Energy bounds for the spin-½ Heisenberg chain with bonds from the substitution A → AB, B → AABA

An infinite chain has spins Sₙ of length ½ (ħ = 1). A bond of type A adds Sₙ·Sₙ₊₁ to H, and one of type B adds 0.25 Sₙ·Sₙ₊₁. The letters are those of the infinite word that A → AB, B → AABA generates. Bound the ground-state energy per site, e.

Bounds are rounded outwards (lower ones down, upper ones up). Gaps come from the printed bounds.

The word begins ABAABAABABAABAABABAABAAB. The letter counts transform by [[1, 3], [1, 1]], with leading eigenvalue 1 + √3, so A and B have frequencies (3 − √3)/2 and (−1 + √3)/2. Counting longer words in the substituted ones gives theirs likewise. Share each term equally among the windows of three spins that hold it. H is the sum of the windows' operators, so e is at least the mean of their lowest levels.

bonds | frequency | operator | lowest level
AA | 2 − √3 | 0.5 S₁·S₂ + 0.5 S₂·S₃ | −0.5
AB | (−1 + √3)/2 | 0.5 S₁·S₂ + 0.125 S₂·S₃ | −(5 + 2√13)/32 ≈ −0.3816
BA | (−1 + √3)/2 | 0.125 S₁·S₂ + 0.5 S₂·S₃ | −(5 + 2√13)/32 ≈ −0.3816

So e ≥ −0.4134.

On four spins equal shares give −0.4130. Shares may depend on the word, if they still add up along the chain. These optimized and rounded ones do better:

bonds | frequency | operator | lowest level
AAB | 2 − √3 | 0.4 S₁·S₂ + 0.6 S₂·S₃ + 0.15 S₃·S₄ | −(23 + 2√133)/80 ≈ −0.5758
ABA | (−1 + √3)/2 | 0 | 0
BAA | 2 − √3 | 0.1 S₁·S₂ + 0.6 S₂·S₃ + 0.4 S₃·S₄ | −(11 + 2√31)/40 ≈ −0.5534
BAB | (−5 + 3√3)/2 | 0.1 S₁·S₂ + S₂·S₃ + 0.15 S₃·S₄ | −(5 + 2√13)/16 ≈ −0.7632

So e ≥ −0.3775.

On five spins equal shares give −0.3895. These optimized and rounded ones do better:

bonds | frequency | operator | lowest level
AABA | 2 − √3 | 0.2 S₁·S₂ + 0.2 S₂·S₃ + 0.1 S₃·S₄ + 0.05 S₄·S₅ | −0.2655
ABAA | 2 − √3 | 0.05 S₁·S₂ + 0.05 S₂·S₃ + 0.2 S₃·S₄ + 0.2 S₄·S₅ | −0.2443
ABAB | (−5 + 3√3)/2 | 0.05 S₁·S₂ + 0.05 S₂·S₃ + 0.45 S₃·S₄ + 0.05 S₄·S₅ | −0.3771
BAAB | 2 − √3 | 0.05 S₁·S₂ + 0.55 S₂·S₃ + 0.55 S₃·S₄ + 0.05 S₄·S₅ | −0.5846
BABA | (−5 + 3√3)/2 | 0.05 S₁·S₂ + 0.45 S₂·S₃ + 0.1 S₃·S₄ + 0.05 S₄·S₅ | −0.3804

So e ≥ −0.3676.

From above, cut the chain into blocks in symmetrized ground states, so that cut bonds average to zero. For example, open blocks have ground energies −0.750 for A, −0.188 for B, −1.135 for AAB, −1.506 for ABA and −0.808 for BAB. Optimized cuts give e ≤ −0.299 for blocks of up to 2 spins, −0.341 for 4, −0.3542 for 6, −0.3550 for 8, −0.3550 for 10, −0.3557 for 12 and −0.3558 for 14. With up to six, the main blocks are AABAA (80% of the spins) and A (20%). After 7 substitutions A and B become blocks of 896 and 1552 spins that tile the chain with the frequencies of A and B. On them, matrix-product states of bond dimension 16 have energies of at most −319.53 and −553.25, so the mean energy over the mean length gives e ≤ −0.3565.

In the optimized lower bounds below, each window may pass to the next any operator on their common spins, which can beat the shares printed above. A gap is the distance to −0.3565, as a fraction of |e| ≈ 0.3565.

spins | words | equal shares | gap | optimized | gap | time
3 | 3 | −0.4134 | 16% | −0.4134 | 16% | 0.07 s
4 | 4 | −0.4130 | 16% | −0.377 | 5.8% | 0.1 s
5 | 5 | −0.3895 | 9.3% | −0.3657 | 2.6% | 0.2 s
6 | 6 | −0.389 | 9.1% | −0.3607 | 1.2% | 0.4 s
7 | 7 | −0.380 | 6.6% | −0.3586 | 0.59% | 0.6 s
8 | 8 | −0.379 | 6.3% | −0.3585 | 0.56% | 2 s

Hence −0.3585 ≤ e ≤ −0.3565. The lower bound comes from the optimized windows of eight spins in this table, by a separate certificate that is not printed.